An electron in a layer with image forces, an electric field and a Robin wall: Temple and Lehmann bounds

In effective atomic units, H = −½ d²/dz² − 0.25/z + 0.02z acts in the 1D continuum region 0 < z < 6, with ψ = 0 at z = 0 and ∂ψ/∂z = −0.25ψ at z = 6. The 1/z term is the attraction to an image charge. The electric force is 0.02, towards the left wall. Enclose E, the second level.

Bounds, including intermediate ones, are rounded outwards (lower ones down, upper ones up). Gaps and percentages come from the printed numbers.

If E < ρ ≤ E₃, the third level, then (H − E)(H − ρ) ≥ 0. That gives Temple's E ≥ ⟨H⟩ − variance/(ρ − ⟨H⟩) whenever ⟨H⟩ < ρ. A polynomial with two nodes whose local energy Hψ/ψ is proved to exceed 0.821 shows that E₃ does too. Rounding down, take ρ = 0.82.

Put z = 6x and write ψ = f(x). On 0 < x < 1,
  Hf = [−25x f″ − (75 − 216x²)f]/(1800x).
The measure is dx, and f needs f(0) = 0 and f′(1) = −(3/2)f(1). The first three basis functions are
  f₁ = 7x − 5x²,  Hf₁ = −11/72 + (5/24)x + (21/25)x² − (3/5)x³
  f₂ = 9x² − 7x³,  Hf₂ = −1/4 + (5/24)x + (7/24)x² + (27/25)x³ − (21/25)x⁴
  f₃ = 11x³ − 9x⁴,  Hf₃ = −(11/12)x + (25/24)x² + (3/8)x³ + (33/25)x⁴ − (27/25)x⁵
i, j | ⟨fᵢ, fⱼ⟩ | ⟨fᵢ, Hfⱼ⟩ | ⟨Hfᵢ, Hfⱼ⟩
1, 1 | 23/6 | 5089/21600 | 3209933/113400000
1, 2 | 167/60 | 1963/9000 | 3466003/90720000
2, 2 | 11/5 | 1759/7200 | 870371/15120000
1, 3 | 227/105 | 9719/50400 | 82603/2268000
2, 3 | 101/56 | 5927/25200 | 8839919/151200000
3, 3 | 43/28 | 17509/72000 | 466936/6496875

The 2×2 secular equation ε² − 0.350642ε + 0.0145492 ≈ 0 has roots 0.048088 and 0.30256 (rounded up), so E ≤ 0.30256. Lehmann's vector, which maximizes the Temple bound, is near
  f = 2f₁ − 3f₂ = 14x − 37x² + 21x³,
  Hf = 4/9 − (5/24)x + (161/200)x² − (111/25)x³ + (63/25)x⁴,
with ⟨H⟩ = 56573/187200 ≈ 0.3022 and variance 0.008385. Subtracting 0.008385/0.5178 ≈ 0.0162 gives E ≥ 0.2860.
The 3×3 secular equation ε³ − 1.218824ε² + 0.3183859ε − 0.01256501 ≈ 0 has roots 0.047905, 0.30179 and 0.86914 (rounded up), so E ≤ 0.30179. Lehmann's vector is near
  f = 6f₁ − 5f₂ − 5f₃ = 42x − 75x² − 20x³ + 45x⁴,
  Hf = 1/3 + (115/24)x − (122/75)x² − (87/8)x³ − (12/5)x⁴ + (27/5)x⁵,
with ⟨H⟩ ≈ 0.3127 and variance 0.01089. Subtracting 0.01089/0.5073 ≈ 0.0215 gives E ≥ 0.2912.

More polynomials close the gap, which is given relative to Δ = E₃ − E ≈ 0.523:
functions | Ritz upper | Temple with Ritz's vector | Lehmann lower | gap/Δ | seconds
2 | 0.303 | 0.286 | 0.286 | 0.033 | 0.004
3 | 0.3018 | 0.2815 | 0.2922 | 0.018 | 0.004
4 | 0.29837 | 0.29780 | 0.29825 | 2.3e-4 | 0.005
5 | 0.298286 | 0.298182 | 0.298257 | 5.5e-5 | 0.006
7 | 0.2982812000 | 0.2982811783 | 0.2982811921 | 1.5e-8 | 0.009

At ρ = 0.82, raising the lower bound from 0.2922 to 0.2982811921 closes 63% of the 3-function gap.

Local-energy bounds on the same level as the outer wall moves:
outer wall's z | lower | upper
4.2 | 0.56427 | 0.56428
5.4 | 0.35441 | 0.35442
6 | 0.29828 | 0.29829
7.8 | 0.21475 | 0.21476